Ground-state bootstrap of coupled anharmonic modes

On the whole of ℝ², with ħ = 1, H = ½(p_x² + p_y²) + V and
  V = −x² + 0.25x⁴ + 2y² + 0.5y⁴ − 0.5x²y² + 2y.
Bound the ground energy E₀ on both sides.

Bounds, including derived ones, are rounded outwards (lower ones down, upper ones up). Widths, growth factors and percentages come from the printed numbers, and keep two significant digits.

The ground state is invariant under x → −x. The partial derivatives of V are
  V_x = x³ − xy² − 2x
  V_y = −x²y + 2y³ + 4y + 2
Stationarity, ⟨[H, O]⟩ = 0, gives
  O = xp_x: ⟨p_x²⟩ = ⟨x⁴⟩ − ⟨x²y²⟩ − 2⟨x²⟩
  O = yp_y: ⟨p_y²⟩ = −⟨x²y²⟩ + 2⟨y⁴⟩ + 4⟨y²⟩ + 2⟨y⟩
  O = p_y: −⟨x²y⟩ + 2⟨y³⟩ + 4⟨y⟩ + 2 = 0
So E₀ = ⟨ε⟩, with ε = 0.75x⁴ − 1.5x²y² + 1.5y⁴ − 2x² + 4y² + 3y.

Every state has ⟨O†O⟩ ≥ 0, and the ground state also has ⟨O†[H, O]⟩ ≥ 0, as O cannot lower its energy. For O = ∂_x + W, with a polynomial W, these are ⟨P⟩ ≥ 0 and ⟨N⟩ ≥ 0, where
  P = xV_x + W² − W_x, N = ½V_xx − 2WV_x + 0.5|∇W|², and likewise in the other variables.

From below:
  O = ∂_x + 0.2x: P₁ = x⁴ − x²y² − 1.96x² − 0.2
  O = ∂_y + 0.3 + 1.3y + 0.3x² − 0.6y²: P₂ = 0.09x⁴ − 1.36x²y² + 2.36y⁴ + 0.78x²y − 1.56y³ + 0.18x² + 5.33y² + 3.98y − 1.21
  ε − 0.5P₁ − 0.5P₂ = 0.205x⁴ − 0.32x²y² + 0.32y⁴ − 0.39x²y + 0.78y³ − 1.11x² + 1.335y² + 1.01y + 0.705
This equals −0.83 + vᵀGv, where the positive pivots of G's Gaussian elimination show that it is a sum of squares:
  v = (y², x², y, 1), G = [0.32, −0.16, 0.39, 0.4; −0.16, 0.205, −0.195, −0.555; 0.39, −0.195, 0.535, 0.505; 0.4, −0.555, 0.505, 1.535], pivots ≈ 0.32, 0.13, 0.060, 0.022
Hence E₀ ≥ −0.83.

From above:
  O = ∂_x + 1.3x: N₃ = −2.6x⁴ + 2.6x²y² + 6.7x² − 0.5y² − 0.155
  O = ∂_y + 2.5y: N₄ = 5x²y² − 10y⁴ − 0.5x² − 17y² − 10y + 5.125
  −ε − 0.33N₃ − 0.23N₄ + 0.22V_y = 0.108x⁴ − 0.508x²y² + 0.8y⁴ − 0.22x²y + 0.44y³ − 0.096x² + 0.075y² + 0.18y − 0.6876
This equals −0.85 + vᵀGv:
  v = (y², x², y, 1), G = [0.8, −0.254, 0.22, −0.03; −0.254, 0.108, −0.11, −0.048; 0.22, −0.11, 0.135, 0.09; −0.03, −0.048, 0.09, 0.1624], pivots ≈ 0.80, 0.027, 0.016, 0.028
Hence E₀ ≤ 0.85.

Give weight 1 to x and y and weight 2 to each momentum. Both conditions, for all O up to a total weight, and stationarity, for products of two such O, form a semidefinite program in the moments. Its least and greatest ⟨H⟩ bound E₀, and its duals are checked exactly. The width between the bounds is relative to the zero-point energy, E₀ − min V ≈ 1.96.

constraints | free moments | lower | upper | width | seconds
⟨V⟩ with position moments only | 8 | −1.8593 | none | — | 0.02
weight 2, without ⟨O†[H, O]⟩ ≥ 0 | 7 | −0.78 | none | — | 0.03
weight 2 (8 operators) | 10 | −0.78 | 0.75 | 0.78 | 0.05
weight 3 (16 operators) | 20 | 0.005 | 0.39 | 0.20 | 0.08
weight 4 (30 operators) | 30 | 0.0940 | 0.22 | 0.064 | 0.2
weight 5 (50 operators) | 48 | 0.097026 | 0.118 | 0.011 | 0.8
weight 6 (80 operators) | 65 | 0.0971208 | 0.097153 | 1.6×10⁻⁵ | 3
weight 7 (120 operators) | 93 | 0.09712335 | 0.09712344 | 4.6×10⁻⁸ | 14

Trial states give E₀ ≤ 0.132 (Hartree product) and E₀ ≤ 0.09712341 (44 oscillator states a variable). The bootstrap's upper bound passes the first at weight 5.

With constraints left out at weight 6, each bound's distance from the opposite end of the best interval, [0.09712335, 0.09712341], grows by the factor in brackets:

restriction | lower | upper
momenta appear in no product | −0.06 (×60000) | 0.48 (×13000)
⟨O†O⟩ only without momenta | 0.097110 (×5.1) | 0.0997 (×87)
⟨O†[H, O]⟩ ≥ 0 only to weight 5, stationarity kept | 0.097027 (×37) | 0.114 (×570)
⟨O†O⟩ only to weight 5 | 0.0971165 (×2.6) | 0.09803 (×31)
no O of weight 6 acts on y | 0.097097 (×10) | 0.0996 (×84)

The same constraints bound other means. The further columns are uncertified.

mean of | certified at weight 6 | a loose optimum at weight 2, without ⟨O†[H, O]⟩ ≥ 0 | Hartree product state
y | [−0.51148, −0.51146] | −0.56 | −0.49
x² | [1.74811, 1.74820] | 2.609 | 1.68
y² | [0.49962, 0.49964] | 0.57 | 0.47
x²y² | [1.03236, 1.03243] | 1.49 | 0.78
x⁴ | [5.07328, 5.07363] | 6.805 | 4.68
p_x² | [0.54469, 0.54480] | 0.096 | 0.54

The loose optimum has ⟨x⁴⟩/⟨x²⟩² = 1.00, as if |x| took a single value, while the true ratio is in [1.659, 1.661]. The variance of y is at least 0.238, so the dipole sum rule makes its polarizability at least 4 × 0.238² ≥ 0.226. A Gaussian with variances 0.27 and 0.22, centred at (−1.3, −0.51), gives E₀ ≤ 0.273, above the best upper bound by 9.0% of the zero-point energy.